Classical spins with Dzyaloshinskii–Moriya and single-ion terms on the kagome lattice, with J₁, D₁ and A

The infinite kagome lattice consists of the integer points (x, y) with x and y not both even, with metric R² = x² + xy + y². Each site has a classical unit vector S in three dimensions, and each pair of class 1 has the energy J₁ S·S′ + D₁ n·(S×S′). For the separation (x, y) from S to S′, n is the shortest integer vector along (x + y, −x, −y). Each site adds A(S_x + S_y + S_z)².

class | R² | example | pairs per site
1 | 1 | (1,0) to (0,1) | 2

Bound the ground-state energy per site, E₀, for (J₁, D₁, A) = (−5, 2, 3), (−2, 6, 3), (5, −6, 3) and (5, 3, −3).

Decimal bounds are rounded outwards (lower ones down, upper ones up). Gaps come from the printed bounds.

The Luttinger–Tisza method relaxes |S| = 1 on every site to ⟨|S|²⟩ = 1 on average. The energy is then a quadratic form in Fourier modes, so E₀ ≥ min λ(k), where λ is the lowest eigenvalue of Λ = ½ Σ M e^(ik·r), summed over the separations r from one sublattice to another, with M the matrix of a bond S·MS′ (and twice the single-ion matrix at r = 0). Here k·r = ux + vy, and the sublattices are those of (0,1), (1,0) and (1,1). The nonzero upper entries are
Λ(1x,1x) = Λ(1x,1y) = Λ(1x,1z) = Λ(1y,1y) = Λ(1y,1z) = Λ(1z,1z) = Λ(2x,2x) = Λ(2x,2y) = Λ(2x,2z) = Λ(2y,2y) = Λ(2y,2z) = Λ(2z,2z) = Λ(3x,3x) = Λ(3x,3y) = Λ(3x,3z) = Λ(3y,3y) = Λ(3y,3z) = Λ(3z,3z) = A
Λ(1x,2x) = Λ(1y,2y) = Λ(1z,2z) = J₁ cos(u−v)
Λ(1x,2y) = Λ(1x,2z) = D₁ i sin(u−v)
Λ(1x,3x) = Λ(1y,3y) = Λ(1z,3z) = J₁ cos u
Λ(1x,3z) = Λ(1y,3z) = D₁ i sin u
Λ(1y,2x) = Λ(1z,2x) = −D₁ i sin(u−v)
Λ(1z,3x) = Λ(1z,3y) = −D₁ i sin u
Λ(2x,3x) = Λ(2y,3y) = Λ(2z,3z) = J₁ cos v
Λ(2x,3y) = Λ(2z,3y) = −D₁ i sin v
Λ(2y,3x) = Λ(2y,3z) = D₁ i sin v

Symmetric points of the zone, with some exact eigenvalues, are:
k₁ = (0°, 0°): −J₁ (×4), 2J₁ (×2), 3A − J₁ (×2), 2J₁ + 3A
k₂ = (90°, 0°): −J₁, J₁, and seven more
k₃ = (−60°, 60°): J₁/2, and eight more

For (−5, 2, 3), the largest singular value of M is √33 in class 1, and the single-ion term is at least 0, so term by term E₀ ≥ −2·√33 ≥ −11.49.
In floating point, λ = −10, −5.8298, −3.7156 at the symmetric points. The least found is −10, at k₁. A grid of N steps along each reciprocal period misses at most B(2π/N)²/8, where B sums bounds on Λ's second derivatives in those phases. With B = 8, the grids N = 8, 64, 8192 (refined only where needed, in interval arithmetic) each have the least λ = −10, and so prove E₀ ≥ −10.62, −10.0097, −10.0001, in 0.2 s.
Parallel spins along (1,−1,0) have energies per site, coupling by coupling, of (−10, 0, 0) and E = −10. So −10.0001 ≤ E₀ ≤ −10. Relative to the size of the upper bound, the gaps were 15% (terms) and 0.0010% (Luttinger–Tisza, all from the grid and rounding).

For (−2, 6, 3), the largest singular value of M is √76 in class 1, and the single-ion term is at least 0, so term by term E₀ ≥ −2·√76 ≥ −17.44.
Here λ = −4, −9.2042, −8.6509 at the symmetric points. The least found is −9.2042, at k₂. With B = 11, the grids N = 8, 64, 8192 each have the least λ = −9.2042, and so prove E₀ ≥ −10.06, −9.218, −9.2043, in 0.3 s. The eigenvector at (90°, 0°) would need |S|² = (0.8908, 1.0546, 1.0546) on the sublattices.
Noncoplanar spins, optimized in the 12-site cell with periods (4,0), (0,4) (directions not listed), have energies (−1.1257, −10.7280, 2.6789) and E ≤ −9.1748. So −9.2043 ≤ E₀ ≤ −9.1748. The gaps were 90% (terms) and 0.32% (Luttinger–Tisza).

For (5, −6, 3), the largest singular value of M is √97 in class 1, and the single-ion term is at least 0, so term by term E₀ ≥ −2·√97 ≥ −19.70.
Here λ = −5, −8.6794, −7.9574 at the symmetric points. The least found is −8.7072, at k = (74.5°, 0°). With B = 14, the grids N = 8, 64, 8192 have the least λ = −8.6807, −8.7072, −8.70719, and so prove E₀ ≥ −9.8, −8.725, −8.7072, in 4 s. The eigenvector there would need |S|² = (0.870, 1.065, 1.065) on the sublattices.
Noncoplanar spins, optimized in the 21-site cell with periods (6,−2), (2,4) (directions not listed), have energies (−2.3121, −8.8531, 2.6488) and E ≤ −8.5164. So −8.7072 ≤ E₀ ≤ −8.5164. The gaps were 131% (terms) and 2.2% (Luttinger–Tisza).

For (5, 3, −3), the largest singular value of M is √43 in class 1, and the single-ion term is at least −9, so term by term E₀ ≥ −2·√43 − 9 ≥ −22.12.
Here λ = −14, −14.6158, −14.7812 at the symmetric points. The least found is −14.7812, at k₃. With B = 19/2, the grids N = 8, 64, 8192 have the least λ = −14.7589, −14.7808, −14.781196, and so prove E₀ ≥ −15.50, −14.793, −14.7812, in 0.4 s.
Noncoplanar spins, optimized in the 6-site cell with periods (2,0), (−2,4) (directions not listed), have energies (−3.13331, −2.31096, −8.18166) and E ≤ −13.6259. So −14.7812 ≤ E₀ ≤ −13.6259. The gaps were 62% (terms) and 8.5% (Luttinger–Tisza).